The Hartree–Fock weight in HNSe, from energy moments

HNSe lies in the yz plane, with z pointing from N to Se and H on the +y side. It has N–H = 1.03 Å, N–Se = 1.72 Å and ∠HNSe = 108°. Ĥ is the Coulomb Hamiltonian of 8 electrons (34 more are frozen) in 8 orbitals: 14a′² 15a′² 5a″² 16a′² of Hartree–Fock (RHF) in cc-pVDZ, and the span of their 4 most occupied MP2 natural virtuals. Its rounded integrals define a finite-basis problem, not the continuum one. Energies are in mEh, with totals counted from E(RHF) = −2454.755 Eh. The Fock levels are 14a′ −609 (56% on N), 15a′ −501 (61% on N), 5a″ −429 (52% on Se), 16a′ −333 (86% on Se), 6a″ 63 (53% on N), 17a′ 358 (59% on Se), 18a′ 702 and 19a′ 837. Percentages are uncertified weights of orbitals on atoms and, below, of vectors in excitations i → a of the RHF determinant (only the largest are listed).

ψ is the lowest of 924 ¹A′ states (in Cs), with energy E₀. Bound w = |⟨Φ|ψ⟩|², for the RHF determinant Φ, from its Lanczos coefficients a_k (diagonal) and b_k, which encode its energy moments, and a sharp floor under the second level. Bounds are rounded outwards. Widths are taken from the printed bounds; other table entries, intermediate steps and diagnostics use unrounded values.

As exceptions, (V/D)², the share of the variance and the share of the slack come from the printed numbers.

The second ¹A′ level (62% 16a′² → 6a″²), rounded down, is β = 108. A verified Cholesky factorization of Ĥ − β plus a rank-one term proves that only ψ lies below it (this step needs the whole matrix, and is not timed below). So w is Φ's whole weight below 108. These are the heaviest excitations in ψ, each with the norm V and mean energy D of its part of ĤΦ, and the first-order weight (V/D)² (all uncertified):
excitation | coupling V | energy D | (V/D)² | weight in ψ
5a″² → 6a″² | 144 | 459 | 0.098 | 0.044
15a′ 5a″ → 6a″ 17a′ | 163 | 947 | 0.030 | 0.011
15a′² → 17a′² | 87 | 1088 | 0.0064 | 0.0030
14a′ 5a″ → 6a″ 17a′ | 98 | 991 | 0.0098 | 0.0026
16a′² → 6a″² | 15 | 314 | 0.0023 | 0.0018

Their V² make up 41% of the variance, b₁² = 395.21². With a₁ = 0, Cantelli's inequality gives w ≥ 108²/(108² + 395.21²) ≈ 0.069. Next, a₂ = 1771.02, so the Ritz values are 885.51 ∓ √(885.51² + 395.21²) = −84.19 and 1855.21. As E₀ is below the first, averaging (Ĥ − 1855.21)² in Φ gives w ≤ (395.21² + 1855.21²)/1939.40² ≈ 0.957 (Gauss). For the other side, the pivots of the Lanczos matrix minus β start from d₁ = −108, with d₂ = 1771.02 − 108 + 395.21²/108 = 3109.2. Closing the chain with a* = β + b₂²/d₂ = 108 + 793.03²/3109.2 = 310.3 makes β an eigenvalue, with the levels −205.9, 108 and 2179.2 (Gauss–Radau) and the lowest eigenvector (1, −0.5210, 0.8005). No spectrum with these moments has less weight below β (Chebyshev–Markov–Stieltjes), so w ≥ 1/(1 + 0.5210² + 0.8005²) ≈ 0.522.

Repeating this for 10 steps (3 ms to find a_k and b_k), the lowest levels also enclose E₀ (Lehmann, Ritz). The last column uses the uncertified w = 0.91176:
k | a_k | b_k | d_k | a* | E₀ ≥ | E₀ ≤ | w ≥ | w ≤ | width/(1 − w)
1 | 0 | 395 | −108 | −1338 | −1446.2 | 0 | 0.069 | 1 | 11
2 | 1771 | 793 | 3109 | 310 | −206.0 | −84.1 | 0.522 | 0.957 | 4.9
3 | 2467 | 1291 | 2157 | 880 | −127.1 | −96.2 | 0.770 | 0.939 | 1.9
4 | 2576 | 1395 | 1696 | 1256 | −112.7 | −100.8 | 0.846 | 0.928 | 0.93
5 | 3346 | 1606 | 2090 | 1342 | −107.5 | −102.7 | 0.881 | 0.921 | 0.45
6 | 3299 | 1668 | 1958 | 1529 | −105.7 | −103.5 | 0.896 | 0.917 | 0.24
7 | 3677 | 1441 | 2148 | 1074 | −104.68 | −103.89 | 0.9053 | 0.9137 | 0.095
8 | 3190 | 1424 | 2116 | 1067 | −104.29 | −104.01 | 0.9095 | 0.9128 | 0.037
9 | 2816 | 1437 | 1749 | 1288 | −104.17 | −104.05 | 0.9109 | 0.9124 | 0.017
10 | 3220 | 1694 | 1932 | 1594 | −104.128 | −104.078 | 0.91144 | 0.91217 | 0.0083

At k = 3, 84% of the slack is in the lower bound, whose spectrum puts 0.18 at 108. The true second level has 0.0014, and the heaviest excited levels have 0.010 at 342 (47% 5a″² → 6a″²), 0.010 at 377 (28% 5a″² → 6a″²) and 0.0040 at 417 (43% 14a′ 16a′ → 6a″²), uncertified. Lowering β to 2 or −62 would leave w ≥ 0.498 or 0.099. Knowing E₀ = −104.11 would give Eckart's w ≥ 108/212.11 ≈ 0.509, and Gordon's w ≤ 1/(1 + (104.11/395.21)²) ≈ 0.936, and then [0.849, 0.922] at k = 2, [0.890, 0.916] at k = 3 and [0.903, 0.914] at k = 4.

Varying N–H, with new orbitals each time:
N–H | b₁ | a₂ | b₂ | β | w ≥ (Cantelli) | w at k = 2 | w later | heaviest excitation
0.90 Å | 388 | 1785 | 814 | 103 | 0.065 | [0.503, 0.959] | [0.9103, 0.9139] at k = 8 | 4.5% 5a″² → 6a″²
1.03 Å | 395 | 1771 | 793 | 108 | 0.069 | [0.522, 0.957] | [0.9095, 0.9128] at k = 8 | 4.4% 5a″² → 6a″²
1.20 Å | 403 | 1699 | 771 | 114 | 0.074 | [0.535, 0.952] | [0.9047, 0.9072] at k = 8 | 4.3% 5a″² → 6a″²
1.40 Å | 413 | 1610 | 786 | 116 | 0.073 | [0.513, 0.945] | [0.8881, 0.8906] at k = 8 | 4.2% 5a″² → 6a″²
1.60 Å | 422 | 1535 | 817 | 87 | 0.040 | [0.415, 0.939] | [0.8558, 0.8599] at k = 8 | 4.0% 5a″² → 6a″²